Testing the correlations of five spins 3/2

Let Cᵢⱼ = 4⟨Sᵢ·Sⱼ⟩, with ħ = 1. Does any state have these values?
  (a) C₁₂ = 0, C₁₃ = 0, C₁₄ = −3.6, C₁₅ = −5.4, C₂₃ = −11.4, C₂₄ = 5.4, C₂₅ = 0, C₃₄ = −5.4, C₃₅ = 0, C₄₅ = −3.6
  (b) C₁₂ = −10.9, C₁₃ = 3.4, C₁₄ = −5.9, C₁₅ = −7.9, C₂₃ = −5.9, C₂₄ = 5.9, C₂₅ = 3.4, C₃₄ = −11.4, C₃₅ = −8.4, C₄₅ = −1.6
  (c) C₁₂ = −10.4, C₁₃ = −7.4, C₁₄ = −4.9, C₁₅ = 4.4, C₂₃ = 3.4, C₂₄ = −3.6, C₂₅ = −5.9, C₃₄ = 2.9, C₃₅ = −12.9, C₄₅ = −9.9

(a) Each lies in a pair's range, [−15, 9]. The total spin S of a group fixes Σ Sᵢ·Sⱼ over its pairs at [S(S+1) − Σ s(s+1)]/2, and two groups with largest spins a ≥ b have a scalar product of at least −b(a + 1). So sums of C have floors, which the tables test on each group of sites.

For three sites, the sum over all pairs is at least 4·(3/4 − 3·(15/4))/2, at S = 1/2. The sum from each site in turn to the rest, such as C₁₂ + C₁₃, is at least 4·(−3/2)·4.
sites | all pairs ≥ −21 | each site with the rest ≥ −24
1 2 3 | −11.4 | 0, −11.4, −11.4
1 2 4 | 1.8 | −3.6, 5.4, 1.8
1 2 5 | −5.4 | −5.4, 0, −5.4
1 3 4 | −9 | −3.6, −5.4, −9
1 3 5 | −5.4 | −5.4, 0, −5.4
1 4 5 | −12.6 | −9, −7.2, −9
2 3 4 | −11.4 | −6, −16.8, 0
2 3 5 | −11.4 | −11.4, −11.4, 0
2 4 5 | 1.8 | 5.4, 1.8, −3.6
3 4 5 | −9 | −5.4, −9, −3.6

For four sites, the sum over all pairs is at least 4·(0 − 4·(15/4))/2, at S = 0. The sum from each site in turn to the rest, such as C₁₂ + C₁₃ + C₁₄, is at least 4·(−3/2)·(11/2). The three ways of splitting them into two pairs give sums such as C₁₃ + C₁₄ + C₂₃ + C₂₄, of at least 4·(−3)·4.
sites | all pairs ≥ −30 | each site with the rest ≥ −33 | two against two ≥ −48
1 2 3 4 | −15 | −3.6, −6, −16.8, −3.6 | −9.6, −20.4, 0
1 2 3 5 | −16.8 | −5.4, −11.4, −11.4, −5.4 | −16.8, −16.8, 0
1 2 4 5 | −7.2 | −9, 5.4, −1.8, −9 | −3.6, −3.6, −7.2
1 3 4 5 | −18 | −9, −5.4, −12.6, −9 | −14.4, −14.4, −7.2
2 3 4 5 | −15 | −6, −16.8, −3.6, −3.6 | 0, −20.4, −9.6

For five sites, the sum over all pairs is at least 4·(3/4 − 5·(15/4))/2, at S = 1/2. The sum from each site in turn to the rest, such as C₁₂ + C₁₃ + C₁₄ + C₁₅, is at least 4·(−3/2)·7.
sites | all pairs ≥ −36 | each site with the rest ≥ −42
1 2 3 4 5 | −24 | −9, −6, −16.8, −7.2, −9

All pass, which alone proves nothing. They belong to the mixture of 60% (1,5)↑₂↓₃↑₄ and 40% (2,3)↑₁↓₄↑₅, where (i,j) is a singlet and an arrow a fully polarized spin.

(b) Each lies in a pair's range, [−15, 9].

sites | all pairs ≥ −21 | each site with the rest ≥ −24
1 2 3 | −13.4 | −7.5, −16.8, −2.5
1 2 4 | −10.9 | −16.8, −5, 0
1 2 5 | −15.4 | −18.8, −7.5, −4.5
1 3 4 | −13.9 | −2.5, −8, −17.3
1 3 5 | −12.9 | −4.5, −5, −16.3
1 4 5 | −15.4 | −13.8, −7.5, −9.5
2 3 4 | −11.4 | 0, −17.3, −5.5
2 3 5 | −10.9 | −2.5, −14.3, −5
2 4 5 | 7.7 | 9.3, 4.3, 1.8
3 4 5 | −21.4 | −19.8, −13, −10

So no state has them: C₃₄ + C₃₅ + C₄₅ = −11.4 − 8.4 − 1.6 = −21.4 is 1.9% beyond its floor.

(c) Each lies in a pair's range, [−15, 9].

sites | all pairs ≥ −21 | each site with the rest ≥ −24
1 2 3 | −14.4 | −17.8, −7, −4
1 2 4 | −18.9 | −15.3, −14, −8.5
1 2 5 | −11.9 | −6, −16.3, −1.5
1 3 4 | −9.4 | −12.3, −4.5, −2
1 3 5 | −15.9 | −3, −20.3, −8.5
1 4 5 | −10.4 | −0.5, −14.8, −5.5
2 3 4 | 2.7 | −0.2, 6.3, −0.7
2 3 5 | −15.4 | −2.5, −9.5, −18.8
2 4 5 | −19.4 | −9.5, −13.5, −15.8
3 4 5 | −19.9 | −10, −7, −22.8

For four sites, the sum over all pairs is at least 4·(0 − 4·(15/4))/2, at S = 0. The sum from each site in turn to the rest, such as C₁₂ + C₁₃ + C₁₄, is at least 4·(−3/2)·(11/2). The three ways of splitting them into two pairs give sums such as C₁₃ + C₁₄ + C₂₃ + C₂₄, of at least 4·(−3)·4.
sites | all pairs ≥ −30 | each site with the rest ≥ −33 | two against two ≥ −48
1 2 3 4 | −20 | −22.7, −10.6, −1.1, −5.6 | −12.5, −9, −18.5
1 2 3 5 | −28.8 | −13.4, −12.9, −16.9, −14.4 | −5.5, −15.5, −36.6
1 2 4 5 | −30.3 | −10.9, −19.9, −18.4, −11.4 | −10, −19.5, −31.1
1 3 4 5 | −27.8 | −7.9, −17.4, −11.9, −18.4 | −10.5, −10, −35.1
2 3 4 5 | −26 | −6.1, −6.6, −10.6, −28.7 | −19.5, −9.5, −23

So no state has them: C₁₂ + C₁₄ + C₁₅ + C₂₄ + C₂₅ + C₄₅ = −10.4 − 4.9 + 4.4 − 3.6 − 5.9 − 9.9 = −30.3 is 1.0% beyond its floor.